Exact dimer ground states of a spin-½ chain with two dimers per cell

Each cell n ∈ ℤ has spins aₙ, bₙ, cₙ and dₙ of length ½ (ħ = 1), in that order. With Tₙ = aₙ + bₙ and Uₙ = cₙ + dₙ,

H = D + λV, D = Σₙ [0.5 Tₙ² + Uₙ²], V = Σₙ [cₙ·Tₙ + dₙ₊₁·Uₙ].

Singlets on these dimers have energy 0. Bracket the range −λ₋ ≤ λ ≤ λ₊ in which no state is lower.

Bounds are rounded outwards (lower ones down, upper ones up), but values after ≈ are rounded to the nearest. Percentages come from the printed bounds.

If C is a spin, or a sum of spins, outside a dimer of total spin T, and has length at most ℓ, then −r T²/2 ≤ C·T ≤ ℓ T²/2, with r = 1 for ℓ = ½ and ℓ + 1 otherwise, the triplet being the worst case. H ≥ 0 as long as each dimer's term in D pays for its terms in λV.

For λ > 0, the terms of V, grouped by dimer, obey cₙ·Tₙ ≥ −Tₙ²/2 and dₙ₊₁·Uₙ ≥ −Uₙ²/2, so λ₊ ≥ 1. H is also the sum of the translates of

0.5 T₂² + (2/3) U₁² + (1/3) U₂² + λ[c₂·T₂ + d₂·U₁],

which on c₁…d₂ first turns negative at |λ| = 1.3763 for total spin 0, 1.3930 for 1 and 5.0860 for 2 (and no sooner for any other), so λ₊ ≥ 1.376.

Any state with ⟨λV⟩ < 0 wins once |λ| > ⟨D⟩/|⟨V⟩|. Trial states that gained little or nothing are left out. As a product state that repeats every two cells, couple a₁ + b₁ (spin 1) with c₁ to total spin ½, pointing up, so that, for example, ⟨a₁·c₁⟩ = −1/2, ⟨aᶻ₁⟩ = 1/3 and ⟨cᶻ₁⟩ = −1/6; likewise a₂ + b₂ with c₂, pointing up; couple d₁ with d₂ to a singlet, so that ⟨d₁·d₂⟩ = −3/4. Per cell this has ⟨D⟩ = 5/2 and ⟨V⟩ = −11/8, so λ₊ ≤ 20/11 ≈ 1.8182. The best state of a finite run, with singlets elsewhere, gives λ₊ ≤ 1.6992 on a₁…d₂ (total spin 0) and 1.6323 on a₁…d₃ (0). Matrix-product states of bond dimension χ give λ₊ ≤ 2.1194/1.3143 ≤ 1.6126 (χ = 8) and 2.1220/1.3192 ≤ 1.6086 (χ = 16). The shares printed above for c₁…d₂ are rounded, so its optimized bound below is higher. Sharing each term among its copies in a cluster, equally or optimally, gives these lower bounds on λ₊:

best cluster tried of each length | equal shares | optimized | short of 1.6086 by | time
c₁…d₂ | 1.302 | 1.3809 | 14% | 0.02 s
b₁…d₂ | 1.302 | 1.3809 | 14% | 0.02 s
a₁…d₂ | 1.346 | 1.408 | 12% | 0.03 s
a₁…a₃ | 1.346 | 1.408 | 12% | 0.05 s
c₁…d₃ | 1.398 | 1.508 | 6.3% | 0.2 s
b₁…d₃ | 1.398 | 1.508 | 6.3% | 0.5 s
a₁…d₃ | 1.414 | 1.540 | 4.3% | 3 s

So 1.54 ≤ λ₊ ≤ 1.6086. The lower bound comes from the row a₁…d₃, and the upper from the state with χ = 16, by separate certificates that are not printed.

For λ < 0, the terms of −V, grouped by dimer, obey −cₙ·Tₙ ≥ −(1/2) Tₙ²/2 and −dₙ₊₁·Uₙ ≥ −(1/2) Uₙ²/2, so λ₋ ≥ 2. H is also the sum of the translates of

0.5 T₂² + 0.6 U₁² + 0.4 U₂² + λ[c₂·T₂ + d₂·U₁],

which on c₁…d₂ first turns negative at |λ| = 2.4480 for total spin 0, 2.4621 for 1, 2.6961 for 2 and 3.0000 for 3, so λ₋ ≥ 2.448.

As a product state that repeats every cell, point a₁, b₁, c₁, d₁ up. Per cell this has ⟨D⟩ = 3 and ⟨V⟩ = 1, so λ₋ ≤ 3. Finite runs give λ₋ ≤ 2.7460 on a₁…d₂ (total spin 1) and 2.6469 on a₁…d₃ (0). Matrix-product states give λ₋ ≤ 1.55791/0.59615 ≤ 2.6133 (χ = 8) and 1.54691/0.59560 ≤ 2.5973 (χ = 16). The shares printed above for c₁…d₂ are rounded, so its optimized bound below is higher. Clusters give these lower bounds on λ₋:

best cluster tried of each length | equal shares | optimized | short of 2.5973 by | time
c₁…d₂ | 2.302 | 2.456 | 5.4% | 0.03 s
b₁…d₂ | 2.302 | 2.456 | 5.4% | 0.03 s
a₁…d₂ | 2.318 | 2.4899 | 4.1% | 0.05 s
a₁…a₃ | 2.318 | 2.4899 | 4.1% | 0.09 s
c₁…d₃ | 2.414 | 2.530 | 2.6% | 0.2 s
b₁…d₃ | 2.414 | 2.530 | 2.6% | 0.6 s
a₁…d₃ | 2.412 | 2.556 | 1.6% | 3 s

So 2.556 ≤ λ₋ ≤ 2.5973. The lower bound comes from the row a₁…d₃, and the upper from the state with χ = 16, by separate certificates that are not printed.